A sum of squares for the cluster model in a field on a graph of eight sites and 14 bonds

Each site has a spin ½ with Pauli matrices X, Y, Z, and a string is a product of these. Enclose the lowest eigenvalue E₀ of
  (a) H = −4X₁Z₂Z₃Z₄ − 4Z₁X₂Z₅Z₆ − 4Z₁X₃Z₅Z₇ − 4Z₁X₄Z₆Z₇Z₈ − 4Z₂Z₃X₅Z₈ − 4Z₂Z₄X₆Z₇Z₈ − 4Z₃Z₄Z₆X₇Z₈ − 4Z₄Z₅Z₆Z₇X₈ − X₁ − X₂ − X₃ − X₄ − X₅ − X₆ − X₇ − X₈
  (b) H = −3X₁Z₂Z₃Z₄ − 3Z₁X₂Z₅Z₆ − 3Z₁X₃Z₅Z₇ − 3Z₁X₄Z₆Z₇Z₈ − 3Z₂Z₃X₅Z₈ − 3Z₂Z₄X₆Z₇Z₈ − 3Z₃Z₄Z₆X₇Z₈ − 3Z₄Z₅Z₆Z₇X₈ − Y₁ − Y₂ − Y₃ − Y₄ − Y₅ − Y₆ − Y₇ − Y₈
  (c) H = −X₁Z₂Z₃Z₄ − Z₁X₂Z₅Z₆ − Z₁X₃Z₅Z₇ − Z₁X₄Z₆Z₇Z₈ − Z₂Z₃X₅Z₈ − Z₂Z₄X₆Z₇Z₈ − Z₃Z₄Z₆X₇Z₈ − Z₄Z₅Z₆Z₇X₈ − 2X₁ − X₂ − X₃ − 3X₄ − 2X₅ − 3X₆ − 3X₇ − 3X₈

Bounds are rounded outwards (lower ones down, upper ones up). Unless stated otherwise, percentages come from the rounded numbers as printed.

(a) Giving each term its own lowest eigenvalue, E₀ ≥ −40. The aim is to write the energy as a constant plus squares A†A, whose means cannot be negative. H is unchanged by the site permutations (1 2 5 3)(4 6 8 7) and (1 5)(4 8). Average the ground state over the group that these generate, and write ≃ between operators that then have equal means. Then H ≃ −16X₁Z₂Z₃Z₄ − 16Z₁X₄Z₆Z₇Z₈ − 4X₁ − 4X₄. In A†A, two strings with real coefficients leave a cross term only if they commute, and a relative factor i reverses that. Take
  A₁ = X₂ − 6X₄ − 6iZ₃Y₄Z₆X₇Z₈
    A₁†A₁ = 73 − 12X₂X₄ − 72Z₃Z₄Z₆X₇Z₈ ≃ 73 − 12X₁X₆ − 72Z₁X₄Z₆Z₇Z₈
  A₂ = 6 − 3Z₂Z₃X₅Z₈ − 3Z₂Z₄X₆Z₇Z₈ − X₂ − X₈
    A₂² = 56 − 36Z₂Z₃X₅Z₈ − 36Z₂Z₄X₆Z₇Z₈ − 12X₂ − 12X₈ + 18Z₃Z₄X₅X₆Z₇ + 2X₂X₈ ≃ 56 − 36X₁Z₂Z₃Z₄ − 36Z₁X₄Z₆Z₇Z₈ − 12X₁ − 12X₄ + 18Z₁X₂Z₄Z₇X₈ + 2X₁X₆
Let W = A₁†A₁ + 6A₂², and compare it with the energy term by term:
operator | coefficient in W | in 18H
X₁Z₂Z₃Z₄ | 6·(−36) = −216 | −288
Z₁X₄Z₆Z₇Z₈ | −72 + 6·(−36) = −288 | −288
X₁ | 6·(−12) = −72 | −72
X₄ | 6·(−12) = −72 | −72
X₁X₆ | −12 + 6·2 = 0 | 0
Z₁X₂Z₄Z₇X₈ | 6·18 = 108 | 0
1 | 73 + 6·56 = 409 | 0
So 18H ≃ W − 409 − 72X₁Z₂Z₃Z₄ − 108Z₁X₂Z₄Z₇X₈. As ⟨W⟩ ≥ 0 and no string's mean exceeds 1 in size, E₀ ≥ (−409 − 72 − 108)/18 = −589/18 ≥ −32.7223.

For an upper bound, take the state with X₁Z₂Z₃Z₄ = Z₁X₂Z₅Z₆ = Z₁X₃Z₅Z₇ = Z₄Z₅Z₆Z₇X₈ = Z₂Z₃X₅Z₈ = Z₃Z₄Z₆X₇Z₈ = Z₂Z₄X₆Z₇Z₈ = Z₁X₄Z₆Z₇Z₈ = 1. Only products of the fixed strings have nonzero means, so ⟨X₁⟩ = ⟨X₂⟩ = ⟨X₃⟩ = ⟨X₄⟩ = ⟨X₅⟩ = ⟨X₆⟩ = ⟨X₇⟩ = ⟨X₈⟩ = 0. This gives ⟨H⟩ = −4 − 4 − 4 − 4 − 4 − 4 − 4 − 4 = −32.

Hence −32.7223 ≤ E₀ ≤ −32, a gap of 2.3% of the trial energy's depth below the spectrum's mean (at 0). Numerically (uncertified) E₀ ≈ −32.2934, so the lower bound has 59% of the slack. Of the unrounded lower bound's slack in the ground state, in shares rounded to add up, the squares in turn hold 20%, 61%, and the leftover terms 19%.

(b) Term by term, E₀ ≥ −32. Average as before. Then H ≃ −12X₁Z₂Z₃Z₄ − 12Z₁X₄Z₆Z₇Z₈ − 4Y₁ − 4Y₄. Take
  A₁ = 5 − 2Z₁X₃Z₅Z₇ − 3Z₄Z₅Z₆Z₇X₈ − Y₅ − Y₇
    A₁² = 40 − 20Z₁X₃Z₅Z₇ − 30Z₄Z₅Z₆Z₇X₈ − 10Y₅ − 10Y₇ + 12Z₁X₃Z₄Z₆X₈ + 2Y₅Y₇ ≃ 40 − 20X₁Z₂Z₃Z₄ − 30Z₁X₄Z₆Z₇Z₈ − 10Y₁ − 10Y₄ + 12Z₁X₂Z₄Z₇X₈ + 2Y₁Y₆
  A₂ = 4Y₅ − Y₆ + 4iZ₂Z₃Z₅Z₈
    A₂†A₂ = 33 − 8Y₅Y₆ − 32Z₂Z₃X₅Z₈ ≃ 33 − 8Y₁Y₆ − 32X₁Z₂Z₃Z₄
Let W = 4A₁² + A₂†A₂:
operator | in W | in 10H
X₁Z₂Z₃Z₄ | 4·(−20) − 32 = −112 | −120
Z₁X₄Z₆Z₇Z₈ | 4·(−30) = −120 | −120
Y₁ | 4·(−10) = −40 | −40
Y₄ | 4·(−10) = −40 | −40
Z₁X₂Z₄Z₇X₈ | 4·12 = 48 | 0
Y₁Y₆ | 4·2 − 8 = 0 | 0
1 | 4·40 + 33 = 193 | 0
So 10H ≃ W − 193 − 8X₁Z₂Z₃Z₄ − 48Z₁X₂Z₄Z₇X₈. Thus E₀ ≥ (−193 − 8 − 48)/10 = −249/10 = −24.9.

For an upper bound, take the state with X₁Z₂Z₃Z₄ = Z₁X₂Z₅Z₆ = Z₁X₃Z₅Z₇ = Z₄Z₅Z₆Z₇X₈ = Z₂Z₃X₅Z₈ = Z₃Z₄Z₆X₇Z₈ = Z₂Z₄X₆Z₇Z₈ = Z₁X₄Z₆Z₇Z₈ = 1. Then ⟨Y₁⟩ = ⟨Y₂⟩ = ⟨Y₃⟩ = ⟨Y₄⟩ = ⟨Y₅⟩ = ⟨Y₆⟩ = ⟨Y₇⟩ = ⟨Y₈⟩ = 0. This gives ⟨H⟩ = −3 − 3 − 3 − 3 − 3 − 3 − 3 − 3 = −24.

Hence −24.9 ≤ E₀ ≤ −24, a gap of 3.8% of the trial energy's depth below the spectrum's mean (at 0). Numerically E₀ ≈ −24.3035, so the lower bound has 66% of the slack. The squares hold 64%, 23%, and the leftover terms 13%.

(c) Term by term, E₀ ≥ −26. H is unchanged by the site permutations (1 5)(4 8) and (2 3)(6 7). Average the ground state over the group that these generate, and write ≃ between operators that then have equal means. Then H ≃ −2X₁Z₂Z₃Z₄ − 2Z₁X₂Z₅Z₆ − 2Z₁X₄Z₆Z₇Z₈ − 2Z₂Z₄X₆Z₇Z₈ − 4X₁ − 2X₂ − 6X₄ − 6X₆. Take
  A₁ = 2X₇ − 2X₈ − iZ₂Z₃X₅Y₈
    A₁†A₁ = 9 − 8X₇X₈ − 4Z₂Z₃X₅Z₈ ≃ 9 − 8X₄X₆ − 4X₁Z₂Z₃Z₄
  A₂ = 8 − Z₁X₂Z₅Z₆ − Z₃Z₄Z₆X₇Z₈ − Z₄Z₅Z₆Z₇X₈ − 3X₄ − 2X₅ − 3X₆
    A₂² = 89 − 16Z₁X₂Z₅Z₆ − 16Z₃Z₄Z₆X₇Z₈ − 16Z₄Z₅Z₆Z₇X₈ − 48X₄ − 32X₅ − 48X₆ + 2Z₁X₂Z₃Z₄Z₅X₇Z₈ + 2Z₁X₂Z₄Z₇X₈ + 6Z₁X₂X₄Z₅Z₆ + 2Z₃Z₅Y₇Y₈ + 4Z₃Z₄X₅Z₆X₇Z₈ + 12X₄X₅ + 18X₄X₆ + 12X₅X₆ ≃ 89 − 16Z₁X₂Z₅Z₆ − 16Z₂Z₄X₆Z₇Z₈ − 16Z₁X₄Z₆Z₇Z₈ − 48X₄ − 32X₁ − 48X₆ + 2Z₁Z₂X₃Z₄Z₅X₆Z₈ + 2Z₁X₂Z₄Z₇X₈ + 6Z₁X₂X₄Z₅Z₆ + 2Z₁Z₂Y₄Y₆ + 4X₁Z₂Z₄X₆Z₇Z₈ + 12X₁X₈ + 18X₄X₆ + 12X₁X₆
  A₃ = 3Z₁X₃Z₅Z₇ − 2Z₂Z₄X₆Z₇Z₈ + 6X₁ − 6X₈
    A₃² = 85 − 12Z₁Z₂X₃Z₄Z₅X₆Z₈ − 36Z₁X₃Z₅Z₇X₈ − 24X₁Z₂Z₄X₆Z₇Z₈ − 72X₁X₈ ≃ 85 − 12Z₁Z₂X₃Z₄Z₅X₆Z₈ − 36Z₁X₂X₄Z₅Z₆ − 24X₁Z₂Z₄X₆Z₇Z₈ − 72X₁X₈
  A₄ = 8 − 3Z₂Z₃X₅Z₈ − 6X₂ + iZ₁X₂Y₅Z₆ − 6iZ₄Y₅Z₆Z₇X₈ + 6iZ₄Z₅Z₆Y₇X₈
    A₄†A₄ = 182 − 48Z₂Z₃X₅Z₈ − 96X₂ − 12Z₁X₂Z₄Z₇X₈ − 72X₅X₇ ≃ 182 − 48X₁Z₂Z₃Z₄ − 96X₂ − 12Z₁X₂Z₄Z₇X₈ − 72X₁X₆
Let W = 12A₁†A₁ + 6A₂² + A₃² + A₄†A₄:
operator | in W | in 48H
X₁Z₂Z₃Z₄ | 12·(−4) − 48 = −96 | −96
Z₁X₂Z₅Z₆ | 6·(−16) = −96 | −96
Z₁X₄Z₆Z₇Z₈ | 6·(−16) = −96 | −96
Z₂Z₄X₆Z₇Z₈ | 6·(−16) = −96 | −96
X₁ | 6·(−32) = −192 | −192
X₂ | −96 | −96
X₄ | 6·(−48) = −288 | −288
X₆ | 6·(−48) = −288 | −288
X₄X₆ | 12·(−8) + 6·18 = 12 | 0
Z₁Z₂X₃Z₄Z₅X₆Z₈ | 6·2 − 12 = 0 | 0
Z₁X₂Z₄Z₇X₈ | 6·2 − 12 = 0 | 0
Z₁X₂X₄Z₅Z₆ | 6·6 − 36 = 0 | 0
Z₁Z₂Y₄Y₆ | 6·2 = 12 | 0
X₁Z₂Z₄X₆Z₇Z₈ | 6·4 − 24 = 0 | 0
X₁X₈ | 6·12 − 72 = 0 | 0
X₁X₆ | 6·12 − 72 = 0 | 0
1 | 12·9 + 6·89 + 85 + 182 = 909 | 0
So 48H ≃ W − 909 − 12X₄X₆ − 12Z₁Z₂Y₄Y₆. Thus E₀ ≥ (−909 − 12 − 12)/48 = −311/16 = −19.4375.

For an upper bound, take the state with X₁ = X₂ = X₃ = X₄ = X₅ = X₆ = X₇ = X₈ = 1. Then ⟨X₁Z₂Z₃Z₄⟩ = ⟨Z₁X₂Z₅Z₆⟩ = ⟨Z₁X₃Z₅Z₇⟩ = ⟨Z₁X₄Z₆Z₇Z₈⟩ = ⟨Z₂Z₃X₅Z₈⟩ = ⟨Z₂Z₄X₆Z₇Z₈⟩ = ⟨Z₃Z₄Z₆X₇Z₈⟩ = ⟨Z₄Z₅Z₆Z₇X₈⟩ = 0. This gives ⟨H⟩ = −2 − 1 − 1 − 3 − 2 − 3 − 3 − 3 = −18.

Hence −19.4375 ≤ E₀ ≤ −18, a gap of 8.0% of the trial energy's depth below the spectrum's mean (at 0). Numerically E₀ ≈ −18.5421, so the lower bound has 62% of the slack. The squares hold 14%, 13%, 21%, 23%, and the leftover terms 29%.